A renormalized lower bound for the spin-1 XXZ chain with rhombic anisotropy

Each site n ∈ ℤ has a spin Sₙ of length 1 (ħ = 1), and

H = Σₙ [SˣₙSˣₙ₊₁ + SʸₙSʸₙ₊₁ + 0.25 SᶻₙSᶻₙ₊₁ − 0.1 [(Sˣₙ)² − (Sʸₙ)²]].

Bound the ground-state energy per site, e, by consistent marginals that a matrix-product tensor compresses.

Bounds are rounded outwards (lower ones down, upper ones up). Gaps come from the printed numbers.

Turning every second spin by π about y makes the summand −SˣₙSˣₙ₊₁ + SʸₙSʸₙ₊₁ − 0.25 SᶻₙSᶻₙ₊₁ − 0.1 (Sˣₙ)² + 0.1 (Sʸₙ)², and all below is in that frame. Take the matrix-product state with A(+) = [[−6, 4], [4, −1]], A(0) = [[9, 0], [0, −4]] and A(−) = [[−6, −4], [−4, −1]]. On the entries 11, 12, 22 of a symmetric M, its transfer map M → ΣAMAᵀ is [[153, 0, 32], [0, 8, 0], [32, 0, 18]], with leading eigenvalue (171 + √22321)/2 ≈ 160.20. Contracting with the fixed point [[0.816, 0], [0, 0.184]] (shown rounded) on both sides gives ⟨SˣₙSˣₙ₊₁⟩ = 0.8654, ⟨SʸₙSʸₙ₊₁⟩ = −0.2326, ⟨SᶻₙSᶻₙ₊₁⟩ = 0.1840, ⟨(Sˣₙ)²⟩ = 0.9144 and ⟨(Sʸₙ)²⟩ = 0.5716, so e ≤ −1.1782. Bond dimension χ = 48 gives e ≤ −1.1863. The best product state found has −1.0506, which puts the correlation energy at about 0.1357. Gaps to −1.1863, in brackets below, are fractions of that.

Minimizing the energy over density matrices of a window whose left and right marginals agree gives e ≥ −1.548 on 2 sites (267%), −1.279 on 3 (68%), −1.238 on 4 (38%) and −1.213 on 5 (20%), the last in 2 s.

Beyond four sites, keep only ω = (1⊗W⊗1)ρ(1⊗W⊗1)ᵀ, of side 9χ², where W sends the inner spins to the product of their matrices: ++ → [[52, −28], [−28, 17]], +0 → [[−54, −16], [36, 4]], +− → [[20, 20], [−20, −15]], 0+ → [[−54, 36], [−16, 4]], 00 → [[81, 0], [0, 16]], 0− → [[−54, −36], [16, 4]], −+ → [[20, −20], [20, −15]], −0 → [[−54, 16], [−36, 4]], −− → [[52, 28], [28, 17]], and so on. If R and L multiply in one more spin's matrix on the right and on the left, the next length's ω′ ⪰ 0 has tr_right ω′ = (1⊗R)ω(1⊗R)ᵀ and tr_left ω′ = (L⊗1)ω(L⊗1)ᵀ. The state is also averaged over the rotation by π about z and the rotation by π about x, which the four-site ρ must respect. The true state meets all these conditions whatever the tensor, so each entry below is a lower bound on e. A column ends when it stalls, closes the gap or grows costly.

sites | side of ρ | the tensor above | a χ = 3 tensor with energy −1.1846
6 | 729 | −1.204 (13%), 0.3 s | −1.203 (12%), 2 s
8 | 6561 | −1.197 (7.9%), 0.4 s | −1.1930 (4.9%), 4 s
12 | 3¹² | −1.1948 (6.3%), 0.7 s | −1.1891 (2.1%), 9 s
16 | 3¹⁶ | −1.1947 (6.2%), 1 s | −1.1886 (1.7%), 16 s
24 | 3²⁴ | not run | −1.1886 (1.7%), 31 s

Compression leaves a gap of 0.0023 at best in this table, 12 times smaller than the 0.0267 of five full sites. A random χ = 2 tensor gives −1.213 (20%) on 12 sites. Altogether −1.1886 ≤ e ≤ −1.1863. The lower bound comes from the table's entry for 24 sites and χ = 3, and the upper from the state with χ = 48, by separate certificates that are not printed.

uncertified mean, in the turned frame | optimum on 24 sites, χ = 3 | a trial state of large χ
SˣₙSˣₙ₊₁ | 0.7970 | 0.8164
SʸₙSʸₙ₊₁ | −0.3136 | −0.2918
SᶻₙSᶻₙ₊₁ | 0.2051 | 0.1970
(Sˣₙ)² | 0.8771 | 0.8883
(Sʸₙ)² | 0.6105 | 0.6005